Handy–Bessis bounds for a linear rotor in the potential 10 cos θ + 4 cos³θ, with M = 0

A linear rigid rotor at an angle θ to a field has H = J² + V, with V = 10 cos θ + 4 cos³θ, in units of its rotational constant. Its angular momentum about the field is M = 0, and J is not truncated. Bound the lowest level of this sector, E₀.

Bounds, including derived ones, are rounded outwards (lower ones down, upper ones up). Widths and widening factors come from the printed numbers.

Let z = cos θ, with a prime for d/dz. The lowest state has no node, so μₜ = ∫zᵗψ dz are the moments of a positive measure. For a test function h, (H − E)h = R with
  R = (z² − 1)h″ + 2zh′ + (4z³ + 10z − E)h.
At E = E₀, ∫Rψ dz = 0. Taking h = zᵗ gives
  4μₜ₊₃ + 10μₜ₊₁ + [t(t + 1) − E]μₜ − t(t − 1)μₜ₋₂ = 0
With μ₀ = 1, in terms of E, μ₁ and μ₂,
  μ₃ = 0.25E − 2.5μ₁
  μ₄ = −0.5μ₁ + 0.25Eμ₁ − 2.5μ₂
  μ₅ = 0.5 − 0.625E + 6.25μ₁ − 1.5μ₂ + 0.25Eμ₂
  μ₆ = (−12E + E² + 164μ₁ − 20Eμ₁ + 100μ₂)/16

Their Hankel matrix must be positive, also when weighted by 1 − z². For instance,
  μ₂μ₄ − μ₃² = (−E² + 20Eμ₁ − 100μ₁² − 8μ₁μ₂ + 4Eμ₁μ₂ − 40μ₂²)/16 ≥ 0
Where that fails, some h has R > 0, which the integral above forbids at E₀. At E = −10,
  h = −z³ + 3z² + 2z + 1.4
  h′ = −3z² + 6z + 2
  h″ = −6z + 6
  R = −4z⁶ + 12z⁵ − 2z⁴ + 13.6z³ + 68z² + 44z + 8
R is positive for −1 < z < 1, with minimum 0.20 at z ≈ −0.381. As h > 0 too, the local energy E + R/h exceeds E, and E₀ > −10 (Barta).
At E = −8.55,
  h = −z⁵ + z⁴ + 1.8z² − 0.6z + 0.44
  h′ = −5z⁴ + 4z³ + 3.6z − 0.6
  h″ = −20z³ + 12z² + 3.6
  R = −4z⁸ + 4z⁷ − 10z⁶ − 21.35z⁵ + 26.15z⁴ + 39.76z³ + 8.19z² − 1.93z + 0.162
R is positive for −1 < z < 1, with minimum 0.015 at z ≈ −0.681. Also h > 0, so E₀ > −8.55.
At E = −7,
  h = z³ + 0.4z + 0.1
  h′ = 3z² + 0.4
  h″ = 6z
  R = 4z⁶ + 11.6z⁴ + 19.4z³ + 4z² − 1.4z + 0.7
R is positive for −1 < z < 1, with minimum 0.20 at z ≈ −0.752. Here h changes sign at z ≈ −0.222. Kept only where h < 0, so that hR < 0, the test function is a trial state of energy below E, so E₀ < −7.
At E = −8.3,
  h = z⁵ + z³ − 0.8z² + 0.8z − 0.15
  h′ = 5z⁴ + 3z² − 1.6z + 0.8
  h″ = 20z³ + 6z − 1.6
  R = 4z⁸ + 14z⁶ + 35.1z⁵ + 13.2z⁴ − 8.3z³ − 3.44z² + 0.74z + 0.355
R is positive for −1 < z < 1, with minimum 0.023 at z ≈ −0.860. Here h changes sign at z ≈ 0.223, so E₀ < −8.3.
The table has the best bounds found as more moments are used, each with an exactly checked h. Diagonalization guides the search for E. The interval's width is relative to the first excitation energy in this sector, E₁ − E₀ ≈ 9.26.

moments up to | matrix size | E₀ | width | seconds
z⁴ | 3 | [−13.1, 0.1] | 1.4 | 0.04
z⁶ | 4 | [−9.5, −7.5] | 0.22 | 0.03
z⁸ | 5 | [−8.51, −8.32] | 0.021 | 0.04
z¹⁰ | 6 | [−8.409, −8.3977] | 0.0012 | 0.05
z¹² | 7 | [−8.40243, −8.40200] | 4.6×10⁻⁵ | 0.06
z¹⁴ | 8 | [−8.402200, −8.402186] | 1.5×10⁻⁶ | 0.07
z¹⁶ | 9 | [−8.40219293, −8.40219261] | 3.5×10⁻⁸ | 0.08

With moments up to z⁸: leaving out the matrix weighted by 1 − z² widens the interval to [−22.3, −8.32], by a factor of 74.

Let E* be the lowest level for M = 1. With test functions (1 − z²)^(1/2) h,
  R = (z² − 1)h″ + 4zh′ + (4z³ + 10z + 2 − E)h
  4μₜ₊₃ + 10μₜ₊₁ + [(t + 1)(t + 2) − E]μₜ − t(t − 1)μₜ₋₂ = 0
  μ₃ = −0.5 + 0.25E − 2.5μ₁
  μ₄ = −1.5μ₁ + 0.25Eμ₁ − 2.5μ₂
  μ₅ = 1.75 − 0.625E + 6.25μ₁ − 3μ₂ + 0.25Eμ₂
At E = −2.94,
  h = −z⁵ + z⁴ − z³ + 2.3z² − 1.9z + 0.96
  h′ = −5z⁴ + 4z³ − 3z² + 4.6z − 1.9
  h″ = −20z³ + 12z² − 6z + 4.6
  R = −4z⁸ + 4z⁷ − 14z⁶ − 25.74z⁵ + 15.34z⁴ + 23.9z³ + 3.362z² − 1.386z + 0.1424
R is positive for −1 < z < 1, with minimum 0.063 at z ≈ 0.0977. Also h > 0, so E* > −2.94.
At E = −2.7,
  h = z⁵ − z⁴ + 1.6z³ − 2.4z² + 2.4z − 0.976
  h′ = 5z⁴ − 4z³ + 4.8z² − 4.8z + 2.4
  h″ = 20z³ − 12z² + 9.6z − 4.8
  R = 4z⁸ − 4z⁷ + 16.4z⁶ + 25.1z⁵ − 7.1z⁴ − 11.584z³ + 0.72z² + 1.52z + 0.2128
R is positive for −1 < z < 1, with minimum 0.0088 at z ≈ −0.227. Here h changes sign at z ≈ 0.696, so E* < −2.7.
Moments up to z¹⁶ put E* in [−2.76792475, −2.76792455], and E* − E₀ in [5.63426786, 5.63426838].